Gap of an Ising-like XXZ ferromagnet on the square–octagon lattice

Spins ½ sit on the square–octagon lattice (each site has 2 square bonds and 1 linking bond). H sums a term h over the bonds: P + 2Q on square bonds and 2P + 2Q on linking bonds, where P projects on |↑↑⟩ − |↓↓⟩ and Q on the singlet. Bound the least nonzero level Δ in the limit of large tori.

All bounds are rounded outwards (lower ones down, upper ones up). The percentage width comes from the printed bounds.

In Pauli matrices, h = 3/4 − (3/4)XX′ − (1/4)YY′ − (1/4)ZZ′ on square bonds and h = 1 − XX′ on linking bonds. The two uniform products of |↑⟩ ± |↓⟩ have zero energy, and overlap by 0 per site.

Upper bounds. Call one ground state's spin 0 and the orthogonal spin 1. Then h on square bonds gives 01 the energy 3/2, with amplitude −1/2 for 01 ↔ 10; h on linking bonds gives 01 the energy 2, with amplitude 0 for 01 ↔ 10. Waves of a few flips become orthogonal to both ground states on large tori. One flip spread evenly over all sites costs 2 × 1 + 1 × 2 = 4.

Lower bounds come from H² ≥ γH. In H², products of disjoint bonds are ≥ 0, and adjacent ones obey {h,h′} ≥ −c(h + h′), with c set by the worse parity sector of three spins:
linking then square, on ↑↑↑, ↓↓↑, ↓↑↓, ↑↓↓: h + h′ = [[3,−2,0,−1], [−2,4,−2,0], [0,−2,4,−2], [−1,0,−2,3]]/2, {h,h′} = [[2,−3,3,−2], [−3,4,−4,3], [3,−4,4,−3], [−2,3,−3,2]]/2, c = (−4 + √21)/5 ≤ 0.117
square then square, on ↑↑↑, ↓↓↑, ↓↑↓, ↑↓↓: h + h′ = [[2,−1,0,−1], [−1,3,−2,0], [0,−2,4,−2], [−1,0,−2,3]]/2, {h,h′} = [[2,−3,4,−3], [−3,4,−6,5], [4,−6,8,−6], [−3,5,−6,4]]/4, c = 1/6
Also h ≤ h² ≤ 2h on square bonds and h² = 2h on linking bonds. So the weakest bonds, the square ones, are left with γ = 1 − 2 × 0.117 − 2 × 1/6, and Δ ≥ 0.432.

Knabe's argument squares the star of bonds at each site, which counts each adjacent pair once and each h² twice. The star of 3 has gap (13 − √57)/4 ≥ 1.362. Then each bond is left with γ = 1.362 + 1.362 − 2, and Δ ≥ 0.724.
The squares of bonds have gap 2. Square each instead, correct the count of h², and pay c for the adjacent pairs left over. Then the weakest bonds, the linking ones, are left with γ = 2 − 4 × 0.117, and Δ ≥ 1.532.

A semidefinite program instead splits H² − γH, sharing out its nearby products and each P and Q among clusters so that every cluster's operator is ≥ 0:
clusters added | shapes so far | unknown weights | Δ ≥ | seconds
three connected sites | 2 | 6 | 1.08 | 0.01
a site with its neighbours and all their mutual bonds | 3 | 12 | 1.28 | 0.02
loops of 4 and 8 sites | 5 | 26 | 3.99999 | 0.5

So 3.99999 ≤ Δ ≤ 4, a width of under 0.001% of the upper bound.